Order of two Bloch levels at k = (1, 0, 1) in a face-centred orthorhombic lattice with space group Fmmm

A particle in the infinite continuum has H = −∇² + V, with

V = 0.2 C₁ − 0.4 C₂ + 0.1 C₃
C₁ = cos 2z
C₂ = cos x cos y cos z
C₃ = cos 2x

The coordinates are the phases bᵢ·r of the conventional cell's reciprocal basis, so ∇² = ∂x² + 1.5∂y² + 0.5∂z², with energies in units of ħ²b₁²/2m. Reciprocal vectors G = (h, j, l) have integer entries that are all even or all odd, and |G|² = h² + 1.5j² + 0.5l².

At Bloch vector k = (1, 0, 1), sector A is even under (x, y, z) → (x, −y, z), and odd under (−x, y, z) and (x, y, −z). Sector B is even under (−x, y, z) and (x, y, −z), and odd under (x, −y, z). Bound their lowest levels, E_A and E_B, and Δ = E_B − E_A.

Bounds are rounded outwards (lower ones down, upper ones up). Percentages and bounds on Δ come from the printed numbers.

Term by term V ≥ −(0.2×1 + 0.4×1 + 0.1×1) = −0.7, and subdividing the cell proves V ≥ v = −0.301.

Sector A has symmetrized waves of kinetic energy 1.5, 5.5, 7.5, …, of which seven are needed.

function | kinetic energy t | mean square
f₁ = sin x sin z | 1.5 | 1/4
f₂ = sin x sin 3z | 5.5 | 1/4
f₃ = sin 2x cos y sin 2z | 7.5 | 1/8
f₄ = sin 3x sin z | 9.5 | 1/4
f₅ = sin 3x sin 3z | 13.5 | 1/4
f₆ = sin 2x cos y sin 4z | 13.5 | 1/8
f₇ = sin x sin 5z | 13.5 | 1/4

C₁f₁ = −(1/2) f₁ + (1/2) f₂
C₂f₁ = (1/4) f₃
C₃f₁ = −(1/2) f₁ + (1/2) f₄
Vf₁ = −0.15 f₁ + 0.1 f₂ − 0.1 f₃ + 0.05 f₄
C₁f₂ = (1/2) f₁ + (1/2) f₇
C₂f₂ = (1/4) f₃ + (1/4) f₆
C₃f₂ = −(1/2) f₂ + (1/2) f₅
Vf₂ = 0.1 f₁ − 0.05 f₂ − 0.1 f₃ + 0.05 f₅ − 0.1 f₆ + 0.1 f₇

So f₁ has energy θ = 1.5 − 0.15 = 1.35, and squared couplings (after normalization) w₂ = 0.1² = 0.01, w₃ = 0.1²/2 = 0.005 and w₄ = 0.05² = 0.0025. Orthogonal to f₁ and f₂, H ≥ t + v ≥ 7.5 − 0.301 = 7.199. So E = 1.3464 is a lower bound if the Schur complement of H − E on f₁ and f₂ is nonnegative. Each other function lowers that by at most the product of its couplings over t + v − E, which leaves 1/4 × [[a, b], [b, c]], with
a = 0.0036 − 0.005/5.8526 − 0.0025/7.8526 ≥ 0.00242
c = 4.1036 − 0.005/5.8526 − 0.0175/11.8526 ≥ 4.10126
|b| = |0.1 − 0.005/5.8526| ≤ 0.09915
As a > 0 and ac ≥ b², E_A ≥ 1.3464. From above, f₁ + u f₂ has energy (1.35 + 0.2 u + 5.45 u²)/(1 + u²), and u = −0.024 gives E_A ≤ 1.3476.

Sector B starts at t = 1.5, 3.5, 5.5, …, of which seven are needed.

function | t | mean square
g₁ = sin y | 1.5 | 1/2
g₂ = sin y cos 2z | 3.5 | 1/4
g₃ = cos 2x sin y | 5.5 | 1/4
g₄ = cos 2x sin y cos 2z | 7.5 | 1/8
g₅ = cos x sin 2y cos z | 7.5 | 1/8
g₆ = sin y cos 4z | 9.5 | 1/4
g₇ = cos x sin 2y cos 3z | 11.5 | 1/8

C₁g₁ = g₂
C₂g₁ = (1/2) g₅
C₃g₁ = g₃
Vg₁ = 0.2 g₂ + 0.1 g₃ − 0.2 g₅
C₁g₂ = (1/2) g₁ + (1/2) g₆
C₂g₂ = (1/4) g₅ + (1/4) g₇
C₃g₂ = g₄
Vg₂ = 0.1 g₁ + 0.1 g₄ − 0.1 g₅ + 0.1 g₆ − 0.1 g₇

Here θ = 1.5, and w₂ = 0.2²/2 = 0.02, w₃ = 0.1²/2 = 0.005 and w₅ = 0.2²/4 = 0.01. Keeping g₁ and g₂, with E = 1.4871 below 5.5 − 0.301:
a = 0.0129 − 0.005/3.7119 − 0.01/5.7119 ≥ 0.0098
c = 1.00645 − 0.005/5.7119 − 0.005/7.7119 − 0.0025/9.7119 ≥ 1.00466
|b| = |0.1 − 0.005/5.7119| ≤ 0.09913
As a > 0 and ac ≥ b², E_B ≥ 1.4871. From above, g₁ + u g₂ has energy (1.5 + 0.2 u + 1.75 u²)/(1 + 0.5 u²), and u = −0.1 gives E_B ≤ 1.4901.

So far 0.1395 ≤ Δ ≤ 0.1437, which already puts A lower. Now let P project on a sector's n functions of least kinetic energy, listed above or not. Ritz's upper bound ignores the rest. Schur's lower bound keeps the couplings to them, but lowers V to −0.301 among them. Aronszajn's lowers W = V + 0.301 ≥ 0 to WP(PWP)⁻¹PW, and also bounds the second level, which Temple's inequality needs.

sector | n | Ritz (upper) | Schur | Aronszajn | Temple | (upper − best lower)/splitting | time
A | 1 | 1.3500 | 1.3462 | 1.3463 | 1.3455 | 2.6% | 5 ms
A | 4 | 1.34679 | 1.34647 | 1.34648 | 1.34619 | 0.22% | 5 ms
A | 9 | 1.34648704 | 1.34648693 | 1.34648693 | 1.34648663 | 7.8×10⁻⁵% | 5 ms
B | 1 | 1.500 | 1.485 | 1.485 | 1.480 | 11% | 4 ms
B | 3 | 1.4889 | 1.4872 | 1.4872 | 1.4844 | 1.2% | 4 ms
B | 7 | 1.48736746 | 1.48736675 | 1.48736675 | 1.48736270 | 0.00050% | 4 ms

Hence 0.14087971 ≤ Δ ≤ 0.14088053, and A is lower. Among all the levels at this k (uncertified), E_A is band 1 and E_B is band 4.

First-order perturbation theory gives Δ = 0.15. Second order gives 1.35 − 0.01/4 − 0.005/6 − 0.0025/8 ≈ 1.346354 for A, which is provably too low, by about 0.094% of |Δ|. For B it gives 1.5 − 0.02/2 − 0.005/4 − 0.01/6 ≈ 1.487083, which is provably too low, by about 0.20% of |Δ|.

Against E_B ≈ 1.487367, at n = 3 the Ritz value, 1.488810, is 0.001443 too high and the Schur bound, 1.487257, is 0.000110 too low. The omitted part of the state has mean kinetic energy 7.51 and mean potential 0.13 (uncertified), where the bound assumes −0.301. Giving every omitted function the least of their kinetic energies, 7.5, makes the Schur bound 1.487253, which changes its error by under 5%. Using the floor −0.7 instead makes the Schur bound 1.487141, which multiplies its error by 2.1.